Classical Heisenberg spins on the half-garnet lattice, with J₁, J₂, J₃ and J₄

The infinite half-garnet lattice has sites (3,0,−2), (2,1,0), (−2,3,0), (0,2,1), (1,0,2), (0,−2,3), repeated with periods (4,4,4), (4,−4,4) and (−4,4,4), with metric R² = x² + y² + z². Each site has a classical unit vector S in three dimensions, and H = Σ J Sᵢ·Sⱼ, counting each pair once, with couplings labelled by symmetry class.

class | R² | example | pairs per site
1 | 6 | (2,1,0) to (0,2,1) | 2
2 | 20 | (2,1,0) to (−2,3,0) | 2
3 | 22 | (−2,3,0) to (1,0,2) | 2
4 | 38 | (6,3,0) to (1,0,2) | 4

Bound the ground-state energy per site, E₀, for (J₁, J₂, J₃, J₄) = (5, 5, 4, 4), (8, 1, −1, −1), (8, 4, −3, 1) and (5, 2, 1, 1).

Decimal bounds are rounded outwards (lower ones down, upper ones up). The field that saturates the spins is rounded up, and gaps come from the printed bounds.

The Luttinger–Tisza method relaxes |S| = 1 on every site to ⟨|S|²⟩ = 1 on average. The energy is then a quadratic form in Fourier modes, so E₀ ≥ min λ(k), where λ is the lowest eigenvalue of Λ = ½ Σ J e^(ik·r), summed over the separations r from one sublattice to another. Here k·r = ux + vy + wz, and the sublattices are those of (0,2,1), (1,0,2), (2,1,0), (0,−2,3), (3,0,−2) and (−2,3,0). The nonzero upper entries are
Λ₁₂ = (1/2)J₁ e^(i(u−2v+w)) + (1/2)J₃ e^(i(−3u+2v−3w)) + (1/2)J₄(e^(i(5u+2v−3w)) + e^(i(−3u+2v+5w)))
Λ₁₃ = (1/2)J₁ e^(i(2u−v−w)) + (1/2)J₃ e^(i(−2u+3v+3w)) + (1/2)J₄(e^(i(−2u+3v−5w)) + e^(i(−2u−5v+3w)))
Λ₁₄ = (1/2)J₂(e^(i(4u−2w)) + e^(i(4v+2w)) + e^(i(−4v+2w)) + e^(i(−4u−2w)))
Λ₁₅ = (1/2)J₁ e^(i(−u+2v+w)) + (1/2)J₃ e^(i(3u−2v−3w)) + (1/2)J₄(e^(i(3u−2v+5w)) + e^(i(−5u−2v−3w)))
Λ₁₆ = (1/2)J₁ e^(i(−2u+v−w)) + (1/2)J₃ e^(i(2u−3v+3w)) + (1/2)J₄(e^(i(2u+5v+3w)) + e^(i(2u−3v−5w)))
Λ₂₃ = (1/2)J₁ e^(i(u+v−2w)) + (1/2)J₃ e^(i(−3u−3v+2w)) + (1/2)J₄(e^(i(5u−3v+2w)) + e^(i(−3u+5v+2w)))
Λ₂₄ = (1/2)J₁ e^(i(−u−2v+w)) + (1/2)J₃ e^(i(3u+2v−3w)) + (1/2)J₄(e^(i(3u+2v+5w)) + e^(i(−5u+2v−3w)))
Λ₂₅ = (1/2)J₂(e^(i(2u+4w)) + e^(i(2u−4w)) + e^(i(−2u+4v)) + e^(i(−2u−4v)))
Λ₂₆ = (1/2)J₁ e^(i(u−v+2w)) + (1/2)J₃ e^(i(−3u+3v−2w)) + (1/2)J₄(e^(i(5u+3v−2w)) + e^(i(−3u−5v−2w)))
Λ₃₄ = (1/2)J₁ e^(i(2u+v−w)) + (1/2)J₃ e^(i(−2u−3v+3w)) + (1/2)J₄(e^(i(−2u+5v+3w)) + e^(i(−2u−3v−5w)))
Λ₃₅ = (1/2)J₁ e^(i(u−v−2w)) + (1/2)J₃ e^(i(−3u+3v+2w)) + (1/2)J₄(e^(i(5u+3v+2w)) + e^(i(−3u−5v+2w)))
Λ₃₆ = (1/2)J₂(e^(i(4u+2v)) + e^(i(−2v+4w)) + e^(i(−2v−4w)) + e^(i(−4u+2v)))
Λ₄₅ = (1/2)J₁ e^(i(−u−2v−w)) + (1/2)J₃ e^(i(3u+2v+3w)) + (1/2)J₄(e^(i(3u+2v−5w)) + e^(i(−5u+2v+3w)))
Λ₄₆ = (1/2)J₁ e^(i(2u+v+w)) + (1/2)J₃ e^(i(−2u−3v−3w)) + (1/2)J₄(e^(i(−2u+5v−3w)) + e^(i(−2u−3v+5w)))
Λ₅₆ = (1/2)J₁ e^(i(−u−v−2w)) + (1/2)J₃ e^(i(3u+3v+2w)) + (1/2)J₄(e^(i(3u−5v+2w)) + e^(i(−5u+3v+2w)))

Symmetric points of the zone, with some exact eigenvalues, are:
k₁ = (0°, 0°, 0°): 2J₂ − J₁ − J₃ − 2J₄ (×2), −2J₂ (×3), 2J₁ + 2J₂ + 2J₃ + 4J₄
k₂ = (45°, 0°, 0°): J₁ − J₃ − 2J₄ (×3), J₃ + 2J₄ − J₁ (×3)
k₃ = (22.5°, 22.5°, 0°): J₂ − J₁, 2J₄ − J₂ − J₃, and four more
k₄ = (22.5°, 22.5°, 22.5°): J₃ − J₁ − 2J₄ (×2), and four more

For (5, 5, 4, 4), in terms of each class's mean C = ⟨Sᵢ·Sⱼ⟩, the energy per site is E = 10C₁ + 10C₂ + 8C₃ + 16C₄ ≥ −44. A squared sum of the spins a, b, c, … of a cluster is never negative, and averaging it over the cluster's symmetry images constrains these means. Brackets give the classes of its pairs. Elaborate squares can do better than simple ones, but are listed only where they match the best bound from λ.
On the 5-site cluster a (3,0,−2), b (2,1,0), c (−2,3,0), d (0,2,1), e (0,−2,3) [ab, bd, cd in class 1; bc, de in 2; ad, be in 3; ac, ae, ce in 4], L₁ = ⟨|a + b + c + d + e|²⟩ = 5 + 6C₁ + 4C₂ + 4C₃ + 6C₄ ≥ 0.
On the tetrahedron a (2,1,0), b (−2,3,0), c (1,0,2), d (−1,4,2) [ac, bd in 1; ab, cd in 2; ad, bc in 3], ⟨|c + d − a − b|²⟩ = 4 − 4C₁ + 4C₂ − 4C₃, so L₂ = 1 − C₁ + C₂ − C₃ ≥ 0.
On a (3,0,−2), b (4,2,−1), c (2,1,0), d (0,2,1), e (1,0,2) [ab, ac, bc, cd, ce, de in 1; ae, bd in 2; ad, be in 3], L₃ = ⟨|a + b − c + d + e|²⟩ = 5 − 4C₁ + 4C₂ + 4C₃ ≥ 0.
On the tetrahedron a (3,0,−2), b (2,1,0), c (−2,3,0), d (0,−2,3) [ab in 1; bc in 2; bd in 3; ac, ad, cd in 4], L₄ = ⟨|a + b + 2c + d|²⟩ = 7 + 2C₁ + 4C₂ + 2C₃ + 10C₄ ≥ 0. So E + 437/32 = (13/8)L₁ + (3/8)L₂ + (5/32)L₃ + (5/8)L₄ ≥ 0.
In floating point, λ = −10, −7, −9.1098, −9 at the symmetric points. The least found is −11.6772, at k = (8.3°, 8.3°, 0°). A grid of N steps along each reciprocal period misses at most B(2π/N)²/8, where B sums bounds on Λ's second derivatives in those phases. With B = 1083/32, the grids N = 8, 64, 8192 (refined only where needed, in interval arithmetic) have the least λ = −11.4765, −11.6763, −11.67717, and so prove E₀ ≥ −14.1, −11.718, −11.6772, in 20 s. The eigenvector there would need |S|² = (1.13, 1.04, 1.04, 0.71, 1.04, 1.04) on the sublattices.
Coplanar spins at azimuth k·r + φ on the site at r (one φ for each sublattice), with k = (8°, 8°, 0°), φ = (0°, 91.5°, −91.5°, 180°, −91.5°, 91.5°), all at polar angle 90° (as whenever none is given), have C = (0.18551, −0.87475, −0.10799, −0.24303) and E ≤ −11.6448. So −11.6772 ≤ E₀ ≤ −11.6448. Relative to the size of the upper bound, the gaps were 278% (bonds), 17% (squares) and 0.28% (Luttinger–Tisza). The lower bound used only ⟨|S|²⟩ = 1, so it holds for every mode. The uniform mode has eigenvalue 44, so at magnetization M, E ≥ −11.6772 + 55.6772M², and a field h ≥ 111.36, which adds −hM, saturates the spins.

For (8, 1, −1, −1), E = 16C₁ + 2C₂ − 2C₃ − 4C₄ ≥ −24.
On (2,1,0), (0,2,1), (1,0,2) [all pairs in class 1], ⟨|a + b + c|²⟩ = 3 + 6C₁, so L₅ = 1 + 2C₁ ≥ 0.
On (3,0,−2), (−2,3,0), (0,2,1) [bc in 1; ac in 3; ab in 4], L₆ = ⟨|b + c − a|²⟩ = 3 + 2C₁ − 2C₃ − 2C₄ ≥ 0.
On the sites of L₃, ⟨|a + b + 2c + d + e|²⟩ = 8 + 20C₁ + 4C₂ + 4C₃, so L₇ = 2 + 5C₁ + C₂ + C₃ ≥ 0. So E + 11 = L₅ + 2L₆ + 2L₇ ≥ 0.
Here λ = −3, −11, −9, −7 at the symmetric points. The least found is −11, at k₂.
Coplanar spins with k = (0°, 0°, 46.4°), φ = (0°, 180°, 180°, 0°, 180°, 180°) have C = (−0.4760296, −0.0146924, 0.4883801, 0.4412689) and E ≤ −10.3876. Noncoplanar spins with periods (8,0,0), (0,8,0), (0,0,8), pointing along [1,0,−1] at (2,1,0); [0,−1,1] at (0,2,1); [−1,1,0] at (1,0,2); [−1,−1,0] at (3,0,−2); [−1,0,−1] at (−2,3,0); [0,−1,−1] at (0,−2,3); [0,1,1] at (4,2,−1); [1,1,0] at (−1,4,2); [1,0,1] at (2,−1,4); [1,−1,0] at (5,4,−2); [−1,0,1] at (−2,5,4); [0,1,−1] at (4,−2,5), have C = (−1/2, 0, 1/2, 1/2) and E = −11. So E₀ = −11. The gaps were 118% (bonds) and 0 (squares).

For (8, 4, −3, 1), E = 16C₁ + 8C₂ − 6C₃ + 4C₄ ≥ −34.
On (2,1,0), (−2,3,0), (0,2,1) [ac, bc in 1; ab in 2], L₈ = ⟨|a + b + c|²⟩ = 3 + 4C₁ + 2C₂ ≥ 0.
On the tetrahedron a (2,1,0), b (−2,3,0), c (0,2,1), d (1,0,2) [ac, ad, bc, cd in 1; ab in 2; bd in 3], L₉ = ⟨|a + 2b + c − d|²⟩ = 7 + 2C₁ + 4C₂ − 4C₃ ≥ 0.
On (3,0,−2), (−2,3,0), (0,−2,3) [all pairs in class 4], ⟨|a + b + c|²⟩ = 3 + 6C₄, so L₁₀ = 1 + 2C₄ ≥ 0. So E + 20 = (9/2)L₅ + L₈ + (3/2)L₉ + 2L₁₀ ≥ 0.
Here λ = −8, −9, −16.3849, −13 at the symmetric points. The least found is −16.3849, at k₃. With B = 735/32, the grids N = 8, 64, 8192 each have the least λ = −16.38486, and so prove E₀ ≥ −18.2, −16.413, −16.3849, in 4 s.
Coplanar spins with k = (−14.4°, 14.4°, 30.6°), φ = (0°, 15°, −105°, 180°, 105°, −15°) have C = (−0.375110, −0.258137, 0.757917, −0.351107) and E ≤ −14.0187. Coplanar spins, optimized in the 24-site cell with periods (0,8,0), (8,0,8), (8,0,−8) (directions not listed), have C = (−0.47140, −1/3, 0.80474, −1/3) and E ≤ −16.3708. So −16.3849 ≤ E₀ ≤ −16.3708. The gaps were 108% (bonds), 22% (squares) and 0.086% (Luttinger–Tisza).

For (5, 2, 1, 1), E = 10C₁ + 4C₂ + 2C₃ + 4C₄ ≥ −20.
On a (3,0,−2), b (2,1,0), c (−2,3,0), d (0,2,1), e (1,0,2), f (0,−2,3) [ab, bd, be, cd, de, ef in 1; ae, bc, df in 2; ad, bf, ce in 3; ac, af, cf in 4], ⟨|a + b + c + d + e + f|²⟩ = 6 + 12C₁ + 6C₂ + 6C₃ + 6C₄, so L₁₁ = 1 + 2C₁ + C₂ + C₃ + C₄ ≥ 0. So E + 7 = L₅ + 4L₁₁ + 2(1 − C₃) ≥ 0.
Here λ = −4, −2, −5.7720, −6 at the symmetric points. The least found is −6.1348, at k = (22.5°, 22.5°, 16.5°). With B = 51/4, the grids N = 8, 64, 8192 have the least λ = −6.1002, −6.1345, −6.1348, and so prove E₀ ≥ −7.09, −6.150, −6.1349, in 40 s. The eigenvector there would need |S|² in about the ratio 0 : 0.54 : 0.54 : 1 : 0.54 : 0.54 on the sublattices.
Coplanar spins with k = (19°, 19°, 19°), φ = (0°, −120°, 120°, 180°, 60°, −60°) have C = (−0.43490, −0.19064, 0.43529, −0.35449) and E ≤ −5.6589. Noncoplanar spins, optimized in the 24-site cell with periods (8,8,0), (8,0,8), (0,8,8) (directions not listed), have C = (−0.48647, 0, 0.46364, −0.46364) and E ≤ −5.7919. So −6.1349 ≤ E₀ ≤ −5.7919. The gaps were 245% (bonds), 21% (squares) and 5.9% (Luttinger–Tisza).